The order of the low levels of He₂H₃⁵⁺ (line, R = 1.5 bohr)

Two electrons move in the continuum around fixed nuclei: H(1), He(1), H(2), He(2) and H(3) lie on a line in that order, with spacing R, where R = 1.5. In atomic units Ĥ = h₁ + h₂ + 1/r₁₂, with h = −∇²/2 − 1/r_H(1) − 2/r_He(1) − 1/r_H(2) − 2/r_He(2) − 1/r_H(3). Energies omit the nuclear repulsion, 4·2/1.5 + 2·1/3 + 4/3 + 2·2/4.5 + 1/6 ≈ 8.389. The point group is D∞h, of whose rotations about the z axis only multiples of 45° are used to sort the states. Levels are numbered 1¹Σg⁺, 2¹Σg⁺, … in each sector. How much of their order can be proved?

Bounds are rounded outwards (lower ones down, upper ones up). Gaps come from the printed numbers.

The states of h below −1.25 are counted by the eigenvalues above 1 of its Birman–Schwinger kernel. Expanding that in 1925 Sturmians, with a bound on the rest, shows that eigenvalue number 24 is at most 0.981, so there are only 23: 5×σg + 4×σu + 3×πu + 2×πg + δg + δu. Gaussian orbitals |i⟩ approximate those, and 2×σg + 2×σu + πu + πg more allow for correlation. Bounds on their residuals prove h ≥ Σ eᵢ|i⟩⟨i| − 1.25(1 − P), where P projects on all 31. These are the main ones used below, with their radius about the centre of charge, their mean inverse distance from each kind of centre (which shows where they sit) and their e:

orbital | √⟨r²⟩ | ⟨1/r_H(1)⟩ | ⟨1/r_He(1)⟩ | ⟨1/r_H(2)⟩ | e
1σg | 1.56 | 0.42 | 1.10 | 0.84 | −4.329
1σu | 1.71 | 0.45 | 1.21 | 0.66 | −4.179
2σg | 1.67 | 0.45 | 0.72 | 1.18 | −3.085
2σu | 2.92 | 0.72 | 0.52 | 0.43 | −2.428
1πu | 1.9 | 0.33 | 0.53 | 0.64 | −2.422
3σg | 2.9 | 0.60 | 0.60 | 0.45 | −2.253
1πg | 2.4 | 0.38 | 0.52 | 0.48 | −2.082

Without repulsion a configuration has its bare energy, the sum of its e. A state with an electron outside P is only known to lie above −4.329 − 1.25 = −5.579, a ceiling on every bound from these orbitals. Bazley's projection restores part of the repulsion: by Cauchy–Schwarz, 1/r₁₂ is at least the operator that is (Q r₁₂ Q)⁻¹ on a set Q of configurations and 0 elsewhere, so that replacement lowers every level. Here Q holds all 961 products, and the true Ĥ in the same space gives upper bounds (50 s). Each gap is relative to the level's distance below the one-electron ion at −4.328.

level | leading configuration (uncertified) | its bare energy | lower | upper | gap
1¹Σg⁺ | (1σg)² 67% | −4.329 − 4.329 = −8.658 | −8.175 | −8.167 | 0.21%
1³Σu⁺ | 1σg 1σu 99% | −4.329 − 4.179 = −8.508 | −8.148 | −8.144 | 0.10%
1¹Σu⁺ | 1σg 1σu 91% | −4.329 − 4.179 = −8.508 | −7.522 | −7.437 | 2.7%
2¹Σg⁺ | (1σu)² 60% | −4.179 − 4.179 = −8.358 | −7.481 | −7.398 | 2.7%
1³Σg⁺ | 1σg 2σg 96% | −4.329 − 3.085 = −7.414 | −6.909 | −6.895 | 0.55%
2³Σu⁺ | 1σu 2σg 94% | −4.179 − 3.085 = −7.264 | −6.766 | −6.752 | 0.58%
3¹Σg⁺ | 1σg 2σg 80% | −4.329 − 3.085 = −7.414 | −6.739 | −6.685 | 2.3%
2¹Σu⁺ | 1σu 2σg 73% | −4.179 − 3.085 = −7.264 | −6.659 | −6.614 | 2.0%
3³Σu⁺ | 1σg 2σu 84% | −4.329 − 2.428 = −6.757 | −6.383 | −6.373 | 0.49%
3¹Σu⁺ | 1σg 2σu 68% | −4.329 − 2.428 = −6.757 | −6.325 | −6.292 | 1.7%
1³Πu | 1σg 1πu 92% | −4.329 − 2.422 = −6.751 | −6.314 | −6.302 | 0.61%
2³Σg⁺ | 1σu 2σu 50% | −4.179 − 2.428 = −6.607 | −6.298 | −6.288 | 0.51%
1¹Πu | 1σg 1πu 87% | −4.329 − 2.422 = −6.751 | −6.279 | −6.257 | 1.1%
4¹Σg⁺ | 1σu 2σu 48% | −4.179 − 2.428 = −6.607 | −6.268 | −6.243 | 1.3%
1¹Πg | 1σu 1πu 71% | −4.179 − 2.422 = −6.601 | −6.200 | −6.192 | 0.43%
1³Πg | 1σu 1πu 78% | −4.179 − 2.422 = −6.601 | −6.191 | −6.183 | 0.43%
3³Σg⁺ | 1σg 3σg 51% | −4.329 − 2.253 = −6.582 | −6.085 | −6.061 | 1.4%
4³Σu⁺ | 1σu 3σg 85% | −4.179 − 2.253 = −6.432 | −6.002 | −5.983 | 1.1%
5¹Σg⁺ | 1σg 3σg 42% | −4.329 − 2.253 = −6.582 | −5.989 | −5.922 | 4.2%
2³Πg | 1σg 1πg 75% | −4.329 − 2.082 = −6.411 | −5.941 | −5.922 | 1.2%
4¹Σu⁺ | 1σu 3σg 63% | −4.179 − 2.253 = −6.432 | −5.922 | −5.863 | 3.8%
2¹Πg | 1σg 1πg 64% | −4.329 − 2.082 = −6.411 | −5.883 | −5.843 | 2.6%

The same calculation puts every other level at −5.837 or above, so exactly 9·1 + 3·2 + 7·3 + 3·6 = 54 states lie lower, counting each level's spin and spatial degeneracy. The proved order is 1¹Σg⁺ < 1³Σu⁺ < {1¹Σu⁺, 2¹Σg⁺} < 1³Σg⁺ < 2³Σu⁺ < 3¹Σg⁺ < 2¹Σu⁺ < 3³Σu⁺ < {3¹Σu⁺, 1³Πu, 2³Σg⁺} < {1¹Πu, 4¹Σg⁺} < 1¹Πg < 1³Πg < 3³Σg⁺ < {4³Σu⁺, 5¹Σg⁺, 2³Πg, 4¹Σu⁺, 2¹Πg}, with chains of overlapping enclosures in braces. Within braces, 1³Πu lies below 2³Σg⁺; 4³Σu⁺ lies below 2³Πg and 4¹Σu⁺; 5¹Σg⁺ and 2³Πg lie below 2¹Πg. Repulsion puts 2³Σu⁺ below 3¹Σg⁺, although 1σu 2σg starts 0.150 above 1σg 2σg.

Separate Temple–Lehmann bounds with correlated Gaussians narrow 1¹Σg⁺ to [−8.1685782, −8.1685459], 1³Σu⁺ to [−8.14426661, −8.14425904], 1¹Σu⁺ to [−7.4482107, −7.4481446] and 2¹Σg⁺ to [−7.40873, −7.40847]. That sharpens the order to 1¹Σg⁺ < 1³Σu⁺ < 1¹Σu⁺ < 2¹Σg⁺ < 1³Σg⁺ < 2³Σu⁺ < 3¹Σg⁺ < 2¹Σu⁺ < 3³Σu⁺ < {3¹Σu⁺, 1³Πu, 2³Σg⁺} < {1¹Πu, 4¹Σg⁺} < 1¹Πg < 1³Πg < 3³Σg⁺ < {4³Σu⁺, 5¹Σg⁺, 2³Πg, 4¹Σu⁺, 2¹Πg}. Within braces, 1³Πu lies below 2³Σg⁺; 4³Σu⁺ lies below 2³Πg and 4¹Σu⁺; 5¹Σg⁺ and 2³Πg lie below 2¹Πg.

Where one configuration makes up at least half of both a triplet and a singlet of the same symmetry, the best of these enclosures test Hund's rule. The means are those of the pure configuration in each spin:

configuration | levels | ⟨r₁₂⟩ | ⟨1/r₁₂⟩ | singlet − triplet | lower level
1σg 1σu | 1³Σu⁺, 1¹Σu⁺ | 2.93, 1.13 | 0.372, 1.22 | [0.69604834, 0.69612201] | triplet
1σg 2σg | 1³Σg⁺, 3¹Σg⁺ | 2.13, 1.93 | 0.550, 0.802 | [0.156, 0.224] | triplet
1σu 2σg | 2³Σu⁺, 2¹Σu⁺ | 2.37, 1.90 | 0.537, 0.734 | [0.093, 0.152] | triplet
1σg 2σu | 3³Σu⁺, 3¹Σu⁺ | 3.02, 2.95 | 0.430, 0.515 | [0.048, 0.091] | triplet
1σg 1πu | 1³Πu, 1¹Πu | 2.40, 2.22 | 0.492, 0.583 | [0.023, 0.057] | triplet
1σu 1πu | 1³Πg, 1¹Πg | 2.42, 2.39 | 0.489, 0.542 | [−0.017, −0.001] | singlet
1σu 3σg | 4³Σu⁺, 4¹Σu⁺ | 3.06, 3.00 | 0.423, 0.549 | [0.061, 0.139] | triplet
1σg 1πg | 2³Πg, 2¹Πg | 2.66, 2.61 | 0.466, 0.532 | [0.039, 0.098] | triplet